Exactly solvable pieces for the spin-5/2 Heisenberg model on a 1/6-depleted simple cubic lattice, J = (1, 1, 1, 1)

Spins 5/2 sit on an infinite simple cubic lattice with 1/6 of its sites removed. Its 3D cell has five sites (A1, A2, B1, B2, C), and B2(−1,0,0) is B2 shifted by (−1,0,0) cells. Each cell's twelve bonds form four symmetry classes:
class 1, J₁ = 1: B1–B2, B1–B2(−1,0,0) (making chains)
class 2, J₂ = 1: A1–A2, A1–A2(−1,0,0) (making chains)
class 3, J₃ = 1: A1–C(0,0,1), A1–C(−1,0,1), A2–C, A2–C(1,0,0) (making one-dimensional strands)
class 4, J₄ = 1: A1–B1, A1–B1(0,1,0), A2–B2, A2–B2(0,1,0) (making chains)
H = Σ J Sᵢ·Sⱼ counts each bond once, with ħ = 1. Bound the ground-state energy per site, e.

Decimal bounds are rounded outwards (lower ones down, upper ones up). Gaps and percentages come from the printed numbers.

Let cₖ be the mean of ⟨S·S⟩ over class k. The classes have 2/5, 2/5, 4/5 and 4/5 bonds per site, so e = (2/5)c₁ + (2/5)c₂ + (4/5)c₃ + (4/5)c₄. An operator inequality on a small piece, averaged over its symmetry copies, constrains c₁, c₂, c₃ and c₄ in any state. Minimizing e under such constraints gives a lower bound. A piece's sites are numbered as listed, and a sum of spins shares its letter with its quantum number.

Single bonds allow −35/4 ≤ c₁, c₂, c₃, c₄ ≤ 25/4, so e ≥ −21, with the optimum c = (−35/4, −35/4, −35/4, −35/4).

Stars.
(a) On the four-arm star {C, A2, A1(0,0,−1), A2(−1,0,0), A1(1,0,−1)}, K = S₂+S₃+S₄+S₅ and T = S₁+K give S₁·K = (1/2)T(T+1) − (1/2)K(K+1) − 35/8, with minimum −55/2 at (K, T) = (10, 15/2) (next −25 at (9, 13/2), then −45/2 at (8, 11/2)). Its four bonds of class 3 give 4c₃ ≥ −55/2, which the last optimum's −35 violates.
(b) The four-arm star {B1, A1, B2, A1(0,−1,0), B2(−1,0,0)} has the levels of (a). Its bonds 1–3, 1–5 (class 1) and 1–2, 1–4 (class 4) give 2c₁ + 2c₄ ≥ −55/2, which the last optimum's −35 violates.
(c) On the six-arm star {A1, A2, B1, A2(−1,0,0), B1(0,1,0), C(0,0,1), C(−1,0,1)}, K = S₂+…+S₇ and T = S₁+K give S₁·K = (1/2)T(T+1) − (1/2)K(K+1) − 35/8, with minimum −40 at (K, T) = (15, 25/2) (next −75/2 at (14, 23/2), then −35 at (13, 21/2)). Its bonds 1–2, 1–4 (class 2), 1–6, 1–7 (class 3) and 1–3, 1–5 (class 4) give 2c₂ + 2c₃ + 2c₄ ≥ −40, which the last optimum's −105/2 violates.
By (a), (b) and (c), e = (1/10)(4c₃) + (1/5)(2c₁ + 2c₄) + (1/5)(2c₂ + 2c₃ + 2c₄) ≥ −11/4 − 11/2 − 8 = −65/4, now at c = (−55/8, −25/4, −55/8, −55/8).

Complete multipartite pieces.
(d) On the square {A1, B2, A2, B1} (opposite corners first), K = S₁+S₂, L = S₃+S₄ and T = K+L give K·L = (1/2)T(T+1) − (1/2)L(L+1) − (1/2)K(K+1), with minimum −30 at (K, L, T) = (5, 5, 0) (next −29 at (5, 5, 1)). Its bonds 2–4 (class 1), 1–3 (class 2) and 1–4, 2–3 (class 4) give c₁ + c₂ + 2c₄ ≥ −30, which the last optimum's −215/8 satisfies.
They gain nothing, as c = (−55/8, −25/4, −55/8, −55/8) still satisfies all 3 inequalities kept for these pieces. The others are 2c₂ + 2c₃ ≥ −30, from equal weights on the square {A1, C, A2, A2(−1,0,0)} (opposite corners first); and 4c₃ ≥ −30, from equal weights on the square {A1, A2(−1,0,1), C(0,0,1), C(−1,0,1)} (opposite corners first).

Trial states give upper bounds.
Put A2 and B1 down and A1, B2 and C up, reversing with each step along the third axis. Then 2 of 2, 2 of 2, 4 of 4 and 4 of 4 bonds are antiparallel, so c = (−25/4, −25/4, −25/4, −25/4) and e ≤ −15.
On each antiparallel bond, with i up and j down, now apply exp(−2iθ SˣᵢSʸⱼ), and write s = sin θ, u = cos θ. These gates commute, and a partner of spin S shortens a site's mean spin by u^(2S). Summing 2S over a site's partners gives m = 30 (A1, A2) and 20 (B1, B2, C). With g = uᵐ⁻¹, a gated bond's ⟨S·S⟩ is multiplied by gᵢgⱼ + s(gᵢ + gⱼ):
  c₁ = −(25/4)u³⁸ − (25/2)su¹⁹
  c₂ = −(25/4)u⁵⁸ − (25/2)su²⁹
  c₃ = −(25/4)u⁴⁸ − (25/4)su¹⁹ − (25/4)su²⁹
  c₄ = −(25/4)u⁴⁸ − (25/4)su¹⁹ − (25/4)su²⁹
At s = 0.04, c ≈ (−6.5552, −6.4549, −6.5049, −6.5049) and e ≤ −15.6118.

Each row keeps the pieces above it, except in the last column. Gaps run from the exact fractions above to the −15.6118 of the gated state, relative to its magnitude.
pieces added | inequalities kept for these pieces (the strongest for each left side) | e ≥ | gap | e ≥ from these and single bonds
single bonds | 8 | −21.0000 | 35% | −21.0000
stars | 20 | −16.2500 | 4.1% | −16.2500
complete multipartite pieces | 3 | −16.2500 | 4.1% | −18.0000
The last column also rests on:
  for complete multipartite pieces, e = (2/5)(c₁ + c₂ + 2c₄) + (1/5)(4c₃) ≥ −12 − 6 = −18
Of the inequalities kept in all rows together, 17 aren't printed above, as no bound in the table needs them.

So −16.2500 ≤ e ≤ −15.6118. The gated state leaves slack 1.4804 in (a), 1.3798 in (b) and 1.0706 in (c). Multiplied by 1/10, 1/5 and 1/5, that is 23%, 43% and 34% of the gap of 0.6382. With e ≤ −15.6118, single bonds and the lettered inequalities force c₁ ≤ −3.404; c₂ ≤ −2.779; −6.875 ≤ c₃ ≤ −5.279; c₄ ≤ −3.889.

Varying J₂ alone also uses:
  2c₂ + 2c₃ ≥ −55/2, from equal weights on the four-arm star {A1, A2, A2(−1,0,0), C(0,0,1), C(−1,0,1)}
  2c₃ + 2c₄ ≥ −55/2, from equal weights on the four-arm star {A1, B1, B1(0,1,0), C(0,0,1), C(−1,0,1)}
The bound is then a broken line:
J₂ | optimal c | e ≥
0 to 1 | (−55/8, −25/4, −55/8, −55/8) | −55/4 − (5/2)J₂
1 to 2 | (−15/2, −55/8, −55/8, −25/4) | −27/2 − (11/4)J₂